Pairing of 26 active spin-½ atoms in shells of a 2:1 oblate trap: quasi-spin bounds

The model keeps five levels at ε = 0, 1, 2, 3, 4 (in model units), with room for Ω = 1, 2, 4, 6, 9 time-reversed pairs. All 26 spin-½ atoms are paired (seniority 0). With p_j pairs in level j, and S₊ = Σ S_j₊ creating a pair in any state,
H = 2 p₂ + 4 p₃ + 6 p₄ + 8 p₅ − G S₊S₋, G = 1.
Bound the lowest energy E in this sector.

Bounds are rounded outwards (lower ones down, upper ones up), and the terms that go into them to the safe side. Gaps come from the printed numbers, unless stated otherwise.

The levels are quasi-spins 1/2, 1, 2, 3, 9/2, with S_j₊S_j₋ = p_j(Ω_j − p_j + 1). The Fermi sea p = (1, 2, 4, 6, 0) gives E ≤ 56 − 1·(1·1 + 2·1 + 4·1 + 6·1) = 43. The total quasi-spin is ≤ 11, so its Casimir gives S₊S₋ ≤ 13·10 = 130 and E ≥ 56 − 1·130 = −74. The state φ that attains 130 fills each level to 13/22, and has energy (13/22)·128 − 130 ≤ −54.3.

Cauchy–Schwarz. Here the hole ordering S₊S₋ = S₋S₊ + 4 does better. With weights w = 0.06, 0.11, 0.17, 0.25, 0.41 of sum 1, S₋S₊ ≤ Σ S_j₋S_j₊/w_j, so H ≥ Σ f_j(p_j) − 4 with convex f_j:
f₁ = −(1/0.06)(p + 1)(1 − p), increments 16.7
f₂ = 2 p − (1/0.11)(p + 1)(2 − p), increments 2.0, 20.2
f₃ = 4 p − (1/0.17)(p + 1)(4 − p), increments −7.8, 4.0, 15.8, 27.5
f₄ = 6 p − (1/0.25)(p + 1)(6 − p), increments −10.0, −2.0, 6.0, 14.0, 22.0, 30.0
f₅ = 8 p − (1/0.41)(p + 1)(9 − p), increments −9.1, −4.2, 0.7, 5.6, …, 30.0
The 13 smallest increments end at 15.3 (next: 15.8) and give p = (0, 1, 2, 4, 6), so E ≥ −16.67 − 16.19 − 27.3 − 16 − 3.22 − 4 ≥ −83.4.

Pair vibrations (RPA). Close the lowest four levels, with 13 pairs and energy 56. Let b = S_j₋/√Ω_j above and S_j₊/√Ω_j below. Then b†b is at most the number of excitations and [b, b†] ≤ 1, so Bogoliubov's sum of squares for true bosons, if stable, still bounds H from below. Give the bosons the coupling 0.059, and bound the other 0.941 of G by the Casimir. The modes solve
1/z + 2/(z − 2) + 4/(z − 4) + 6/(z − 6) + 9/(8 − z) = 1/0.059.
At z = 6.82 the left side is at most 0.15 + 0.42 + 1.42 + 7.32 + 7.63 < 1/0.059, so this chemical potential is stable, and the roots below that are ≤ 0.06, 2.11, 4.24 and 6.82. Their shifts from the closed levels give the zero-point energy, so E ≥ 56 − (0.06 − 0) − (2.11 − 2) − (4.24 − 4) − (6.82 − 6) − 0.941·130 ≥ −67.6.

Two-level pieces. Write H as a sum of four pieces, each with one step of the spectrum and a share of G, so that E is at least the sum of their minima. With q pairs above level k, a piece is tridiagonal in q, for two quasi-spins that Perron–Frobenius makes maximal.
k | piece | quasi-spins | q | lowest ≥
1 | 2 q − 0.11 S₊S₋ | 1/2, 21/2 | 12 to 13 | 10.205
2 | 2 q − 0.22 S₊S₋ | 3/2, 19/2 | 10 to 13 | −6.645
3 | 2 q − 0.32 S₊S₋ | 7/2, 15/2 | 6 to 13 | −24.543
4 | 2 q − 0.35 S₊S₋ | 13/2, 9/2 | 0 to 9 | −35.570
Piece 1 has diagonal (10.69, 13.13) and off-diagonal −0.11·(√117). Shifted by −10.205, its pivots are 0.485, 0.0060 > 0.
Piece 2 has diagonal (−2.66, −0.66, 2.22, 5.98) and off-diagonal −0.22·(√297, √384, √273). Shifted by 6.645, its pivots are 3.99, 2.38, 1.05, 0.024 > 0.
Piece 3 has diagonal (−9.44, −10, −9.28, −7.28, −4, 0.56, 6.4, 13.52) and off-diagonal −0.32·(21, √768, √945, √960, √825, 24, √273). Shifted by 24.543, its pivots are 15.1, 11.6, 8.46, 5.82, 3.65, 1.95, 0.767, 1.6 > 0.
Summing all four, E ≥ −56.56.

Barta. No off-diagonal element of H is positive, so E is at least the least local energy Hψ/ψ of any ψ > 0. With the amplitude Π x_j^p_j on each placement of the 13 pairs, Hψ/ψ = Σ 2ε_j p_j − G[13 + (Σ p_j/x_j)(Σ (Ω_j − p_j) x_j)]. For x = 1, 0.926, 0.85, 0.781, 0.709, the five lowest of the 181 fillings p and the highest are
(1, 0, 3, 0, 9): 84 − 1·(13 + 17.2234·7.388) ≥ −56.25
(1, 2, 4, 0, 6): 68 − 1·(13 + 16.329·6.813) ≥ −56.25
(1, 1, 2, 0, 9): 82 − 1·(13 + 17.127·7.312) ≥ −56.24
(1, 2, 1, 0, 9): 80 − 1·(13 + 17.031·7.236) ≥ −56.24
(1, 2, 4, 6, 0): 56 − 1·(13 + 15.549·6.381) ≥ −56.22
(0, 0, 4, 6, 3): 76 − 1·(13 + 16.6197·7.106) ≥ −55.10
So E ≥ −56.25.

The projected BCS state (S₁₊ + 0.92 S₂₊ + 0.84 S₃₊ + 0.77 S₄₊ + 0.7 S₅₊)¹³|0⟩/13! has a squared norm of about 713, the t¹³ coefficient of (1 + t) (1 + 0.8464 t)² (1 + 0.7056 t)⁴ (1 + 0.5929 t)⁶ (1 + 0.49 t)⁹. It has ⟨p⟩ ≈ 0.713, 1.35, 2.53, 3.54, 4.87 and, from unrounded values, Σ 2ε_j⟨p_j⟩ ≤ 72.9834 and ⟨S₊S₋⟩ ≥ 128.6879, so E ≤ 72.9834 − 1·128.6879 ≤ −55.704. Barta's least and greatest local energies Hψ/ψ for a converged ψ > 0 (181 components, 20 ms) give −55.706 ≤ E ≤ −55.705, with ⟨p⟩ ≈ 0.713, 1.35, 2.53, 3.53, 4.87. That upper bound is a gain of 98.705 on the sea, of which this projected state misses 0.0010%.

The column G = 1 gives the gap from each lower bound above to −55.705, as a share of that gain. The other two use their own gains, and retuned, unrounded bounds.
method | G = 0.25 | G = 1 | G = 4 | time
Casimir | 103% | 19% | 4.3% | <1 ms
Cauchy–Schwarz | 30% | 28% | 28% | 70 ms
bosons | 58% | 12% | 2.9% | 90 ms
two-level pieces | 13% | 0.87% | 0.051% | 40 ms
Barta | 10% | 0.55% | 0.031% | 20 ms